Anharmonic zero-point energy of singlet GeF₂

In dimensionless normal coordinates q ∈ ℝ³, without rotational and Coriolis terms, model singlet GeF₂ by H = Σωᵢ(pᵢ² + qᵢ²)/2 + V₃ + V₄ + 0.006Σqᵢ⁶, with pᵢ = −i∂ᵢ. In cm⁻¹, ω₁ = 673 (Ge–F stretch), ω₂ = 647 (Ge–F stretch) and ω₃ = 253 (bend), and

V₃ = −24q₁³ − 9.2q₁²q₃ − 76q₁q₂² + 6.1q₁q₃² − 6.7q₃³,
V₄ = 1.1q₁⁴ + 7.5q₁²q₂² − 1.6q₁²q₃² + 1.4q₂⁴ − 2.6q₂²q₃² + 0.46q₃⁴.

These are the leading terms, rounded, of a fit to B3LYP/def2-TZVPP gradients, and the sextic wall is added by hand. Bound the lowest eigenvalue E. All claims are about this model, not about experiment.

Bounds, including any figure marked "at least", are rounded outwards (lower ones down, upper ones up), and the threshold for t is rounded up. Widths and percentages come from the printed numbers.

The wall is needed. Without it, the potential along q = t(1, 0, 1) is 463t² − 33.8t³ − 0.04t⁴, negative beyond t = 13.5, so a wave packet moved out there has arbitrarily low energy.

The harmonic ground state has energy 786.5, plus ¾(1.1 + 1.4 + 0.46) + ¼(7.5 − 1.6 − 2.6) = 3.045 from V₄ and 0.03375 from the wall. So E ≤ 789.57875. At second order, V₃'s mean slopes lower this by 70.95²/1346 + 14.65²/506 = 4.164, and its three-quantum states by 1.014 (0.734 from q₁q₂²). The result, 784.401, is no bound.

For polynomials Wᵢ(q), ‖(∂ᵢ + Wᵢ)ψ‖² ≥ 0 says that pᵢ² ≥ ∂ᵢWᵢ − Wᵢ². So E ≥ L if the potential plus Σωᵢ(∂ᵢWᵢ − Wᵢ²)/2 − L is a sum of squares. A semidefinite program finds W and Gram matrices of sizes 13 and 7, which are then made exact and checked. The slack is the distance from L to the best upper bound, 784.466, relative to the 5.11 by which the harmonic state lies above that.

terms in Wᵢ | coefficients | L | slack | time
linear | 7 | 586.3 | 3880% | 100 ms
linear, and qᵢ², qᵢ³ | 12 | 721.0 | 1240% | 200 ms
any quadratic (without qᵢ³) | 17 | 773.9 | 207% | 100 ms
cubic in qᵢ and one other mode | 30 | 783.74 | 14% | 100 ms
any cubic | 33 | 783.74 | 14% | 100 ms

Ritz's method gives E ≤ 785.46 with up to 2 quanta (10 states), 784.468 with up to 4 quanta (35 states) and 784.466 with up to 6 quanta (84 states). Up to 14 quanta change none of these digits.

The last certificate's largest terms are

W₁ ≈ 0.999q₁ − 0.071 − 0.038q₂² − 0.035q₁² − 0.008q₁q₃
W₂ ≈ 0.999q₂ − 0.077q₁q₂ + 0.004q₂q₃ − 0.002q₂q₃² + 0.002q₁²q₂
W₃ ≈ 0.999q₃ − 0.031 − 0.026q₃² − 0.016q₁² − 0.011q₂²

To first order, −76q₁q₂² calls for 2·(−76)/1967 = −0.077 as the coefficient of q₁q₂ in W₂; the optimum has −0.077. The dual program is a relaxation: it minimizes the energy over moments of q that obey just these inequalities. The next table gives the fall in L when one Wᵢ alone is kept linear, and uncertified moments for linear W / cubic W / the best Ritz state.

mode | loss | ⟨q⟩ | ⟨q²⟩ | ⟨q⁴⟩
1 (673) | 54 | 0.042 / 0.106 / 0.105 | 0.653 / 0.516 / 0.515 | 21.56 / 0.63 / 0.80
2 (647) | 35 | 0 | 0.689 / 0.505 / 0.504 | 32.08 / 0.57 / 0.76
3 (253) | 9.7 | 0.060 / 0.059 / 0.059 | 0.797 / 0.507 / 0.507 | 52.59 / 0.76 / 0.77

Of the first row's slack, the second row (one-mode terms) removes 68%, and the fourth (those and pairs of modes) 99.63%. For this model of singlet GeF₂, 783.74 ≤ E ≤ 784.466, a width of 0.093% of E. The harmonic value 786.5 is too high by at least 2.0, and the second-order one is not excluded. With the wall raised from 0.006, the same methods give [784.11, 784.54] (width 0.43) at 0.018 and [784.47, 784.79] (width 0.32) at 0.06.

Gaps and ratios use the printed bounds unless stated. Intermediate decimals and uncertified values are each rounded from full precision. The final lower bound is the row 'any cubic', and needs its whole certificate, not just the terms printed.